Three proposed lower bounds for He₂³⁺ at R = 0.55

In atomic units and in the continuum, h = −∇²/2 − 2/r₁ − 2/r₂, with the centres fixed 0.55 apart. E is its lowest level.
Test these claims.
(a) Each centre binds the electron by at most its own 1s energy, so E ≥ −2 − 2.
(b) exp(−2r₁ − 2r₂) has the local energy −4 − 4·cos θ, with θ the angle at the electron. Where r₁ = r₂ = 0.55, θ = 60°, and the electron is mostly closer, so E ≥ −4 − 2.
(c) The first atom has at least −2, and by Newton's theorem its cloud feels at most 2/0.55 from the other centre, so E ≥ −2 − 2/0.55.

Final and intermediate bounds are rounded outwards (lower ones down, upper ones up) unless marked otherwise, with their coefficients and those of P rounded in the safe direction. The gap comes from the printed bounds.

1. A bound that holds. Put ξ = (r₁ + r₂)/0.55, η = (r₂ − r₁)/0.55, x = η² and ψ = (ξ + c)^σ·e^(−pξ)P(x), with σ = 2.2/(2p) − 1. Then hψ/ψ + 2p²/0.55² = (GP/P − f)/(2r₁r₂), where y = 1/(ξ + c),
f = σ[2pc + σ + 1 − 2(p(c² − 1) + cσ)y + (σ − 1)(c² − 1)y²] and GP = (1 − x)(p²P − 2P′ − 4xP″) + 4xP′.
By Barta's inequality, P > 0 and GP ≥ P·max f prove that h is at least −2p²/R², with R the distance between the centres. P comes from the power series, and a polynomial is nonnegative on [0, 1] if its coefficients' running sums are.
At p = 0.928, σ = 2.2/1.856 − 1 ≈ 0.18534, and c = 0.92 gives f ≤ 0.5362 − 0.0103y + 0.0232y² ≤ 0.5372 for 0 < y ≤ 1/1.92.
P = 1 + 0.16x has GP − 0.5372P = 0.003984 + 0.15065344x − 0.13778944x², with running sums 0.003984, 0.15463744, 0.016848.
So E ≥ −2·0.928²/0.55² ≥ −5.694.

2. A trial state. Take e^(−0.86ξ)Y with Y = 1 + 0.2η². The volume element is (ξ² − η²)dξ dη. So for charges Z₁ and Z₂ and a decay rate w in ξ, ⟨h⟩ = 2⟨w²(ξ² − 1) + (1 − η²)Y′²/Y² − R(Z₁ + Z₂)ξ − R(Z₁ − Z₂)η⟩/(R²⟨ξ² − η²⟩), with separate averages over ξ and η. The weight e^(−1.72ξ) on ξ > 1 gives ⟨ξ⟩ = 68/43 and ⟨ξ²⟩ = 5249/1849. Also
Y² = 1 + 0.4η² + 0.04η⁴ and (1 − η²)Y′² = 0.16η² − 0.16η⁴.
The weight Y² has mean 428/375 on |η| < 1, and gives ⟨η²⟩ = 275/749 and ⟨(1 − η²)Y′²/Y²⟩ = 2/107. So
⟨h⟩ ≈ 2(0.86²·1.8388 + 0.018692 − 2.2·1.5814)/(0.55²(2.8388 − 0.36716)), and ⟨h⟩ ≤ −5.618.

3. The claims.
(a) comes to −4, and is false: the trial state lies at least 1.618 below it. Each 1s energy uses the whole kinetic energy, and h has it only once.
(b) comes to −6. That's true, as E ≥ −5.694, but the argument fails. Barta's bound needs the least local energy anywhere, however unlikely the place. On the axis beyond either centre θ = 0, which gives −8.
(c) comes to about −5.636, which the bounds here don't decide. The argument fails. Newton's theorem needs a spherical cloud, and the electron can move towards the other centre.

Result: −5.694 ≤ E ≤ −5.618. The gap is 1.4% of the trial state's total binding, 5.618.